An electron in a disc with a magnetic field and a Robin wall: local-energy bounds

In effective atomic units, H = ½(−i∇ + A)² acts in the 2D continuum region r < 3, with ∂ψ/∂r = −½ψ at r = 3. The vector potential A_φ = 0.25r describes a uniform field B = 0.5. States go as e^(imφ). Bound E, the lowest level with m = 0, from both sides. Levels are counted within that sector.

Bounds, including intermediate ones, are rounded outwards (lower ones down, upper ones up). Gaps and shortfalls come from the printed numbers.

Here ½(m/r + A_φ)² = 0.03125r². Since 0.03125r² ≥ 0, and the lowest level without it is at least 0.1179, E ≥ 0.1179.

Put r = 3x and write the radial function as f(x). On 0 < x < 1,
  Hf = [−16x f″ − 16f′ + 81x³ f]/(288x).
The boundary condition is f′(1) = −(3/2)f(1). If f > 0 inside, E lies between the extremes of the local energy e = Hf/f (Barta). For e to stay finite, f needs f′(0) = 0.

For f = a₀ + a₁x + a₂x² that means a₁ = 0 and 3a₀ + 5a₁ + 7a₂ = 0, so f = 7 − 3x². Then e = (64 + 189x² − 81x⁴)/(672 − 288x²), which is least at x = 0 and greatest at x = 1, so 2/21 ≤ E ≤ 43/96.

Degree 3 allows:
  f = 5 − 6x² + 3x³,
  f′ = −12x + 9x²,
  f″ = −12 + 18x,
  288x·Hf = 384x − 432x² + 405x³ − 486x⁵ + 243x⁶,
  e = (128 − 144x + 135x² − 162x⁴ + 81x⁵)/(480 − 576x² + 288x³).
Expand both polynomials in x^j(1 − x)^(5 − j):
j | numerator | denominator | ratio
0 | 128 | 480 | 0.2667
1 | 496 | 2400 | 0.2067
2 | 839 | 4224 | 0.1986
3 | 821 | 3360 | 0.2443
4 | 307 | 1248 | 0.2460
5 | 38 | 192 | 0.1979
The denominators are positive, so f has no other zero and e is a weighted mean of the ratios. Rows 5 and 0 prove 0.1979 ≤ E ≤ 0.2667.

Degree 8 does better:
  f = 272 − 274x² + 151x⁴ + 20x⁵ − 98x⁶ + 45x⁷ − 6x⁸,
  f′ = −548x + 604x³ + 100x⁴ − 588x⁵ + 315x⁶ − 48x⁷,
  f″ = −548 + 1812x² + 400x³ − 2940x⁴ + 1890x⁵ − 336x⁶,
  288x·Hf = 17536x − 16624x³ − 8000x⁴ + 34254x⁵ − 35280x⁶ + 18375x⁷ + 1620x⁸ − 7938x⁹ + 3645x¹⁰ − 486x¹¹,
  e = (17536 − 16624x² − 8000x³ + 34254x⁴ − 35280x⁵ + 18375x⁶ + 1620x⁷ − 7938x⁸ + 3645x⁹ − 486x¹⁰)/(78336 − 78912x² + 43488x⁴ + 5760x⁵ − 28224x⁶ + 12960x⁷ − 1728x⁸).
Expand both polynomials in x^j(1 − x)^(10 − j):
j | numerator | denominator | ratio
0 | 17536 | 78336 | 0.223856
1 | 175360 | 783360 | 0.223856
2 | 772496 | 3446208 | 0.224158
3 | 1963328 | 8769024 | 0.223894
4 | 3195342 | 14284512 | 0.223693
5 | 3490372 | 15588288 | 0.223910
6 | 2594665 | 11579616 | 0.224072
7 | 1300776 | 5808672 | 0.223937
8 | 423830 | 1893312 | 0.223856
9 | 81621 | 364320 | 0.224037
10 | 7102 | 31680 | 0.224179
Rows 4 and 10, rounded outwards, prove 0.223692 ≤ E ≤ 0.224180. Subdivision sharpens that to 0.223856 ≤ E ≤ 0.224180, with e least at x = 0.

The next level in the sector is Δ ≈ 0.862 higher. Polynomials fitted to flatten e about a numerical solution's energy, checked exactly, give:
degree | lower | upper | gap/Δ | seconds
4 | 0.210 | 0.240 | 0.035 | 0.008
6 | 0.2233 | 0.2246 | 0.0015 | 0.01
8 | 0.223932 | 0.223958 | 3.0e-5 | 0.01
10 | 0.22394467 | 0.22394512 | 5.2e-7 | 0.02

At E ≈ 0.2239 the eigenfunction's series begins 1 − 1.01x² + 0.570x⁴, and f/272 begins 1 − 1.01x² + 0.555x⁴ + 0.0735x⁵. The printed f of degree 8 has ⟨r⟩ ≈ 1.631, against 1.631 for the eigenfunction (both uncertified). Its bounds are 3.8e-4 Δ apart, while its mean energy is only 2.4e-9 Δ above E (from unrounded values). The comparison bound falls short of the best upper bound by 0.12 Δ (potential's minimum).

The sector's lowest level of H + gr² is concave in g, with slope ⟨r²⟩. Local-energy bounds put it above 0.227123 at g = 0.001, above 0.220753 at g = −0.001 and below 0.223945 at g = 0. The two chords give 3.178 ≤ ⟨r²⟩ ≤ 3.192.